Pt¹³⁺ with a weaker or stronger exclusion principle

The platinum ion Pt¹³⁺ has 65 electrons and a fixed nucleus, with H = Σᵢ(−½∇ᵢ² − 78/rᵢ) + W (continuum, nonrelativistic, atomic units), where W sums 1/rᵢⱼ over 2080 pairs. Suppose that the electrons were fermions with g spin states: g = 2 is the real case, and g = 65 has the same lowest energy as bosons. Bound the lowest energy E(g) for g = 1, 2, 4, 8, 12 and 65.

Bounds on energies and on their ratios are rounded outwards (lower ones down, upper ones up). Gaps and percentages come from the printed numbers.

Without W, shell n holds gn² particles at −3042/n²:

g | shell populations | Σ 1/(2n²) | E(g) ≥
1 | 1, 4, 9, 16, 25, 10 | 95/36 | −16055
2 | 2, 8, 18, 32, 5 | 41/10 | −24945
4 | 4, 16, 36, 9 | 201/32 | −38216
8 | 8, 32, 25 | 169/18 | −57122
12 | 12, 48, 5 | 221/18 | −74698
65 | 65 | 65/2 | −197730

Smearing the 65 electrons to Gaussians of width s lowers their repulsion, and their difference from a screening charge (charges q shaped like exp(−r²/a²)) has a positive Coulomb energy. Dropping that square gives Onsager's inequality W ≥ Σᵢu(rᵢ) − D, with u(r) = maxₛ[Σq erf(r/√(a² + s²))/r − 1/(√(2π)s)] and D = ΣΣqq′/√(π(a² + a′²)). That leaves independent electrons, whose lowest levels we add up. This holds for every g, with g(2l + 1) places in each level of −½∇² − 78/r + u.

For g = 1, (q, a) = (3, 0.039), (11.1, 0.13), (24.2, 0.37), (26.3, 0.87) gives D ≤ 3925.06 and, per electron, the lower bounds 1s −2787.91, 2s −543.22, 2p³ −535.15, 3s −166.07, 3p³ −161.26, 3d⁵ −151.75, 4s −57.72, 4p³ −55.04, 4d⁵ −49.81, 4f⁷ −42.32, 5s −21.60, 5p³ −20.20, 5d⁵ −17.50, 5f⁷ −13.71, 6s −9.58, 5g⁹ −9.03, 6p³ −8.93, 6d⁵ −7.73, 6f −6.14, so E(1) ≥ −7541.41 − 3925.06 ≥ −11467. Hartree–Fock for 1s 2s 2p³ 3s 3p³ 3d⁵ 4s 4p³ 4d⁵ 4f⁷ 5s 5p³ 5d⁵ 5f⁷ 5g⁹ 6s 6p³ 6d⁵ 6f gives E(1) ≤ −11320.

For g = 2, (q, a) = (2.2, 0.021), (7.7, 0.065), (19, 0.17), (35.2, 0.46) gives D ≤ 6226.73 (the unrounded sum of self-energies near 91.9, 364, 847, 1075 and cross terms near 280, 275, 190, 907, 658, 1539) and, per electron, the lower bounds 1s² −2650.83, 2s² −453.97, 2p⁶ −438.31, 3s² −114.85, 3p⁶ −107.16, 3d¹⁰ −92.40, 4s² −32.63, 4p⁶ −29.23, 4d¹⁰ −22.86, 4f¹⁴ −14.20, 5s² −12.56, 5p³ −11.32, so E(2) ≥ −11363.24 − 6226.73 ≥ −17590. Hartree–Fock for [Kr] 4d¹⁰ 4f¹⁴ 5s² 5p³ gives E(2) ≤ −17278.

For g = 4, (q, a) = (3.2, 0.016), (12.5, 0.056), (34, 0.18), (15.1, 0.47) gives D ≤ 9839.33 and, per electron, the lower bounds 1s⁴ −2452.12, 2s⁴ −345.79, 2p¹² −318.37, 3s⁴ −67.64, 3p¹² −57.32, 3d²⁰ −38.32, 4s⁴ −19.65, 4p⁵ −16.58, so E(4) ≥ −16898.38 − 9839.33 ≥ −26738. Hartree–Fock for 1s⁴ 2s⁴ 2p¹² 3s⁴ 3p¹² 3d²⁰ 4s⁴ 4p⁵ gives E(4) ≤ −26150.

For g = 8, (q, a) = (3.8, 0.012), (5, 0.027), (27.4, 0.072), (28.4, 0.26) gives D ≤ 14927.91 and, per electron, the lower bounds 1s⁸ −2185.05, 2s⁸ −242.04, 2p²⁴ −199.47, 3s⁸ −43.76, 3p¹⁷ −33.32, so E(8) ≥ −25120.52 − 14927.91 ≥ −40049. Hartree–Fock for 1s⁸ 2s⁸ 2p²⁴ 3s⁸ 3p¹⁷ gives E(8) ≤ −39026.

For g = 12, (q, a) = (4.8, 0.011), (7.3, 0.024), (39.2, 0.081), (13.1, 0.21) gives D ≤ 20955.14 and, per electron, the lower bounds 1s¹² −1964.56, 2s¹² −155.61, 2p³⁶ −106.86, 3s⁵ −29.48, so E(12) ≥ −29436.40 − 20955.14 ≥ −50392. Hartree–Fock for 1s¹² 2s¹² 2p³⁶ 3s⁵ gives E(12) ≤ −48930.

For g = 65, (q, a) = (2.5, 0.0061), (16.9, 0.013), (31.5, 0.024), (14.1, 0.046) gives D ≤ 72448.94 (the unrounded sum of self-energies near 409, 8765, 16494, 1724 and cross terms near 3320, 3588, 857, 22008, 5625, 9659) and, per electron, the lower bounds 1s⁶⁵ −678.08, so E(65) ≥ −44075.20 − 72448.94 ≥ −116525. Hartree–Fock for 1s⁶⁵ gives E(65) ≤ −111288. By hand, 65 copies of exp(−ζr) with ζ = 78 − 5 × 64/16 = 58 give −65ζ²/2 ≤ −109330.

Each gap, split by evaluating the steps in the determinant, against its exchange and self-interaction energy X (uncertified):

g | gap | gap/upper bound's size | smearing loss | dropped square | the rest | X | gap/X
1 | 147 | 1.3% | 54 | 91 | 2 | 255 | 0.58
2 | 312 | 1.8% | 135 | 174 | 3 | 323 | 0.97
4 | 588 | 2.2% | 262 | 321 | 5 | 409 | 1.4
8 | 1023 | 2.6% | 447 | 568 | 8 | 511 | 2.0
12 | 1462 | 3.0% | 621 | 829 | 12 | 605 | 2.4
65 | 5237 | 4.7% | 2019 | 3173 | 45 | 1112 | 4.7

Thomas–Fermi theory would make E proportional to g^(2/3), which ratios of the bounds can test.

g | (g/2)^(2/3) | E(g)/E(2), certified | that scaling is
1 | 0.630 | 0.643 to 0.664 | too small
4 | 1.587 | 1.486 to 1.548 | too large
8 | 2.520 | 2.218 to 2.318 | too large
12 | 3.302 | 2.781 to 2.917 | too large
65 | 10.184 | 6.326 to 6.745 | too large

So the exclusion principle costs Pt¹³⁺ between 93698 and 99247 hartree.